Gap of a valence-bond solid of spins 2 and 5/2

An infinite chain repeats the sites A, B, C, D, of spins 2, 2, 5/2, 5/2. H = Σhᵢ has P(4) on AB, P(5/2) + 2P(7/2) + 3P(9/2) on BC, P(4) + 2P(5) on CD and P(5/2) + 2P(7/2) + 3P(9/2) on DA, where P(J) projects two neighbours on total spin J. Bound the bulk gap Δ.

All bounds are rounded outwards (lower ones down, upper ones up). The percentage width comes from the printed bounds, as does the percentage after “at least”, which is rounded down.

The ground state Ω has n = 1, 3, 2, 3 spin-½ singlets on AB, BC, CD, DA, which caps J at 3, 3/2, 3, 3/2, and is unique by the AKLT argument. With x = Sᵢ·Sᵢ₊₁:
AB: J = 0, 1, 2, 3, 4 has x = −6, −5, −3, 0, 4, so h = (x + 6)(x + 5)(x + 3)x/2520
BC, DA: J = 1/2, 3/2, 5/2, 7/2, 9/2 has x = −7, −11/2, −3, 1/2, 5, so h = (x + 7)(2x + 11)(8x² − 70x + 285)/11340
CD: J = 0, 1, 2, 3, 4, 5 has x = −35/4, −31/4, −23/4, −11/4, 5/4, 25/4

Upper bounds. The single mode ΣuᵢSᵢᶻΩ is orthogonal to Ω. Sᵢᶻ raises a bond's total spin J by at most 1, so the bond costs K|uᵢ − uᵢ₊₁|², with K the product of the top J's probability, the mean squared matrix element and the first penalty. Correlations are ⟨SᵢᶻSⱼᶻ⟩ = (Sᵢ+1)(Sⱼ+1)/3 times −n/(n+2) for each bond between.
bond | J: probability | squared element | K | −n/(n+2)
AB | 0: 1/10, 1: 27/100, 2: 7/20, 3: 7/25 | 3 → 4: 3/7 | 3/25 | −1/3
BC | 1/2: 8/15, 3/2: 7/15 | 3/2 → 5/2: 6/5 | 14/25 | −3/5
CD | 0: 1/8, 1: 63/200, 2: 7/20, 3: 21/100 | 3 → 4: 20/21 | 1/5 | −1/2
DA | 1/2: 8/15, 3/2: 7/15 | 3/2 → 5/2: 6/5 | 14/25 | −3/5
For uᵢ = (−1)ⁱ a cell has energy 144/25 and squared norm 5383/141, so Δ ≤ 0.151. Multiplying uᵢ by 1, 1, 2, 2 on A, B, C, D changes these to 344/25 and 13090/141, so Δ ≤ 0.149. Optimizing a plane wave that alters Ω's matrix-product tensors on 1, 2, 3 sites (27, 152, 632 parameters, 2 s) gives Δ ≤ 0.134, 0.106, 0.1038 at a phase per cell of 0. On 2 sites, waves with Sᶻ = 0, 1, 2 give 0.106, 0.106, 0.304.

On three sites the penalized spins of the two bonds overlap by 6j symbols. The lowest sectors of h₁ + h₂ with several states in which both bonds can be penalized:
sites | total spin | bond spins | overlaps | least nonzero level
ABC | 3/2 | 4 × 5/2,7/2 | [[3√30/70,√10/70]] | 490E³ − 1960E² + 2421E − 924 = 0, E = 0.7636
ABC | 5/2 | 4 × 5/2,7/2,9/2 | [[9√15/70,8√5/105,1/42]] | 4410E⁴ − 30870E³ + 73613E² − 68456E + 19116 = 0, E = 0.4822
ABC | 7/2 | 4 × 5/2,7/2,9/2 | [[3√11/14,√66/21,√15/42]] | 294E⁴ − 2058E³ + 4754E² − 3881E + 594 = 0, E = 0.1964
BCD | 2 | 5/2,7/2,9/2 × 4 | [[9√15/70], [8√5/105], [1/42]] | 4410E⁴ − 30870E³ + 73613E² − 68456E + 19116 = 0, E = 0.4822
BCD | 3 | 5/2,7/2,9/2 × 4,5 | [[3√10/14,√165/42], [13√2/42,√33/63], [√22/42,√3/126]] | 0.1432
BCD | 4 | 5/2,7/2,9/2 × 4,5 | [[√22/14,√77/14], [3√10/14,√35/21], [3√2/14,√7/42]] | 3087E⁴ − 27783E³ + 88186E² − 114002E + 47982 = 0, E = 0.8133
DAB has the same least levels as ABC.
CDA has the same least levels as BCD.
Over all sectors, listed or not, the nonzero levels are at least 0.1963 on ABC and DAB; 0.1432 on BCD and CDA. As H² ≥ Σ(hᵢ + hᵢ₊₁)² − Σhᵢ², and h² is at most its largest weight times h, H² ≥ γH holds with γ, set by BC, equal to 0.1963 + 0.1432 − 3, which is not positive.

Lower bounds. Let εₘ be the least nonzero level of m consecutive terms with open ends. Terms more than 1 apart commute, so their products are ≥ 0, and ‖h‖ ≤ 3. Squaring the block and adding its translates, as Knabe did, then gives Δ ≥ (mεₘ − 3)/(m − 1), which no length below makes positive. More flexibly, a semidefinite program makes Σᵢⱼhᵢhⱼ/(m − |i − j|) − γΣhᵢ/m + Y⊗1 − 1⊗Y ≥ 0 on the block, where Y acts on the excited states of m − 1 terms, within each total spin. Over all translates Y cancels and only distant products are missing, so H² ≥ γH and Δ ≥ γ.
m | largest matrix | εₘ ≥ | its total spin and sites | unknowns in Y | γ | seconds
2 | 5 | 0.1432 | 3, BCD | 9 | fails (≈ −0.76) | 0.09
3 | 20 | 0.1265 | 1, BCDA | 172 | fails (≈ −0.016) | 0.3
4 | 95 | 0.1226 | 3, ABCDA | 3354 | 0.0938 | 13
5 | 470 | 0.1245 | 1, ABCDAB | – | not run | 2

What mattered at m = 4. Each version of that inequality is limited by a worst block state (uncertified), whose products at distance 0, 1, … add up to about the best γ, in units of its energy. With Y = 0 it has 20, 30, 30, 20% of its energy on successive terms (averaged over degenerate states), whereas Y forces equal shares, on average over where the block starts.
version | % of its energy in the leading parts of h | products by distance | γ
Y = 0 | CD(4): 32, BC(5/2): 22, DA(5/2): 22, AB(4): 17, the rest: 7 | 1.072, −1.317, 0.129, 0.002 | none
no products beyond distance 1 | CD(4): 31, BC(5/2): 20, DA(5/2): 20, AB(4): 19, the rest: 10 | 1.107, −1.333 | none
full | CD(4): 35, BC(5/2): 21, DA(5/2): 21, AB(4): 18, the rest: 5 | 1.0472, −1.1238, 0.1668, 0.0037 | 0.0938

So 0.0938 ≤ Δ ≤ 0.1038, a width of 9.6% of the upper bound. The bound from the best explicit u above is too high by at least 43%.